Cutting a C₂₄H₁₆ hydrocarbon with five hexagons into fragments: lower bounds in the Hubbard model

The molecule is C₂₄H₁₆, with the SMILES C=C1C(C2=CC=CC=C2)=CC2=CC=CC3=CC4=CC=CC=C4C1=C23. Its 24 carbons, numbered in that order, have one π orbital each, and the 28 bonds are 1–2–…–9, 10–11–…–24, 2–23, 3–10, 4–9, 11–24, 15–24 and 17–22. The Hamiltonian is H = −t Σ hᵢⱼ + U Σ nᵢ↑nᵢ↓, where hᵢⱼ = Σσ (c†ᵢσ cⱼσ + h.c.) hops along a bond. Here t = 1 and U = 8, so energies are in units of t.

We bound E₀, the lowest energy of this finite lattice model with 24 π electrons, using interacting pieces of at most six atoms.

Bounds are rounded outwards (lower ones down, upper ones up). Gaps and percentages come from the printed numbers.

From above, the best determinant found, which breaks spin symmetry with |n↑ − n↓| up to 0.97, gives −6.845 and a matrix-product state of bond dimension 300 gives E₀ ≤ −8.805, with a hopping energy of −16.8. For a lower bound, put xᵢ = nᵢ − 1 and qᵢ = xᵢ²/2. Since Σxᵢ = 0, the on-site terms equal 8Σqᵢ. If H is cut into pieces, E₀ is at least the sum of their lowest eigenvalues, each taken over all electron numbers N and spins S (Anderson's bound).

Start with the stars (an atom and its neighbours). A piece that lies inside a larger one is dropped. Each term is shared equally among those of the 23 pieces that contain it. Like pieces share a row.

piece | how many | N, S | energy ≥
−h₁₂ − (1/2)(h₂₃ + h₂,₂₃) + 8q₁ + (8/3)q₂ + 2(q₃ + q₂₃) | 1 | 4, 1 | −0.9426
−(1/2)(h₂₃ + h₃₄ + h₃,₁₀) + (8/3)(q₂ + q₁₀) + 2(q₃ + q₄) | 5 | 4, 1 | −0.7546
−(1/2)(h₂,₂₃ + h₂₂,₂₃ + h₂₃,₂₄) + (8/3)q₂ + 2(q₂₂ + q₂₃ + q₂₄) | 2 | 4, 1 | −0.7844
−(1/2)(h₃,₁₀ + h₁₀,₁₁) + 2(q₃ + q₁₁) + (8/3)q₁₀ | 2 | 3, 1/2 | −0.5567
−(1/2)(h₄₅ + h₅₆) + 2q₄ + (8/3)(q₅ + q₆) | 6 | 3, 1/2 | −0.5282
−(1/2)(h₅₆ + h₆₇) + (8/3)(q₅ + q₆ + q₇) | 6 | 3, 1/2 | −0.4988
−(1/2)(h₁₁,₂₄ + h₁₅,₂₄ + h₂₃,₂₄) + 2(q₁₁ + q₁₅ + q₂₃ + q₂₄) | 1 | 4, 1 | −0.8137

So E₀ ≥ −0.9426 − 5×0.7546 − 2×0.7844 − 2×0.5567 − 6×0.5282 − 6×0.4988 − 0.8137 = −14.3735. The pieces' ground states disagree: ⟨h₂₁,₂₂⟩ is 0.78 in {17, 21, 22, 23} but 1.03 in {20, 21, 22} (the symmetry-averaged trial state has 0.57), and ⟨q₂₃⟩ is 0.032 in {1, 2, 3, 23} but 0.115 in {2, 22, 23, 24} (the trial state has 0.048). Moving a little of a term to the piece where it contributes the higher energy raises the sum.

The next table tunes the shares, then adds a free-electron piece that spans the whole graph (its minimum is −Σ|one-electron levels|), and then lets overlapping pieces trade terms Sᵢ·Sⱼ, xᵢxⱼ and longer hops that cancel in the sum. A linking piece is a bond that those rings miss, with its neighbours if that makes at most six.

pieces | how many | atoms in each | equal | tuned | free piece | trades | gap/hopping energy | seconds
bonds | 28 | 2 | −26.06 | −25.76 | −22.95 | −22.95 | 84% | 6.6
stars | 23 | 3–4 | −14.38 | −11.26 | −11.26 | −11.11 | 14% | 11
connected triples | 41 | 3 | −16.09 | −13.57 | −13.57 | −13.49 | 28% | 25
hexagons with linking pieces | 7 | 4–6 | −12.11 | −11.05 | −11.05 | −10.94 | 13% | 24
connected sets of four | 70 | 4 | −15.54 | −10.81 | −10.81 | −10.45 | 9.8% | 230
bonds with all their neighbours | 27 | 4–6 | −13.62 | −10.23 | −10.23 | −9.92 | 6.6% | 130

For the bonds with all their neighbours, the three steps remove 70%, 0% and 6% of the equal shares' gap. The connected sets of four end above the hexagons with linking pieces, although the latter have up to six atoms.

Here is a whole certificate on the hexagons with linking pieces, with the shares from the column “tuned” rounded. A piece's slack is its mean in the trial state less its bound.

piece | copies | N, S | energy ≥ | slack
−h₁₂ − 0.6h₂₃ − 0.9h₂,₂₃ + 8q₁ + 8.2q₂ − 0.1q₃ + 1.2q₂₃ | 1 | 4, 1 | −1.020 | 0.207
−0.4h₂₃ − h₃₄ − 0.5(h₃,₁₀ + h₄₅ + h₄₉) − 0.1q₂ + 7.7q₃ + 8.4q₄ + 0.8(q₅ + q₉) + 0.4q₁₀ | 1 | 5, 1/2 or 7, 1/2 | −0.947 | 0.195
−0.1h₂,₂₃ − 0.5(h₃,₁₀ + h₁₁,₂₄) − h₁₀,₁₁ − 0.3h₂₃,₂₄ − 0.1q₂ + 0.4q₃ + 7.6q₁₀ + 4.5q₁₁ + 1.1q₂₃ + 2.4q₂₄ | 1 | 5, 1/2 or 7, 1/2 | −1.040 | 0.366
−0.5(h₄₅ + h₄₉) − (h₅₆ + h₆₇ + h₇₈ + h₈₉) − 0.4q₄ + 7.2(q₅ + q₉) + 8(q₆ + q₇ + q₈) | 1 | 6, 0 | −1.811 | 0.045
−(h₁₁,₁₂ + h₁₂,₁₃ + h₁₃,₁₄ + h₁₄,₁₅) − 0.5(h₁₁,₂₄ + h₁₅,₂₄) + 3.5q₁₁ + 8(q₁₂ + q₁₃ + q₁₄) + 4.2q₁₅ + 2.3q₂₄ | 1 | 6, 0 | −2.022 | 0.400
−(h₁₅,₁₆ + h₁₆,₁₇ + h₂₂,₂₃) − 0.5(h₁₅,₂₄ + h₁₇,₂₂) − 0.7h₂₃,₂₄ + 3.8q₁₅ + 8q₁₆ + 3.9q₁₇ + 4.9q₂₂ + 5.7q₂₃ + 3.3q₂₄ | 1 | 6, 0 | −2.075 | 0.707
−(h₁₇,₁₈ + h₁₈,₁₉ + h₁₉,₂₀ + h₂₀,₂₁ + h₂₁,₂₂) − 0.5h₁₇,₂₂ + 4.1q₁₇ + 8(q₁₈ + q₁₉ + q₂₀ + q₂₁) + 3.1q₂₂ | 1 | 6, 0 | −2.178 | 0.367

So E₀ ≥ −1.020 − 0.947 − 1.040 − 1.811 − 2.022 − 2.075 − 2.178 = −11.093. The slacks add up to 2.287, which is this certificate's gap up to rounding, and 31% of that lies in the piece on {15, 16, 17, 22, 23, 24}. The best entry in the table of all the cuts gives −9.92 ≤ E₀ ≤ −8.805.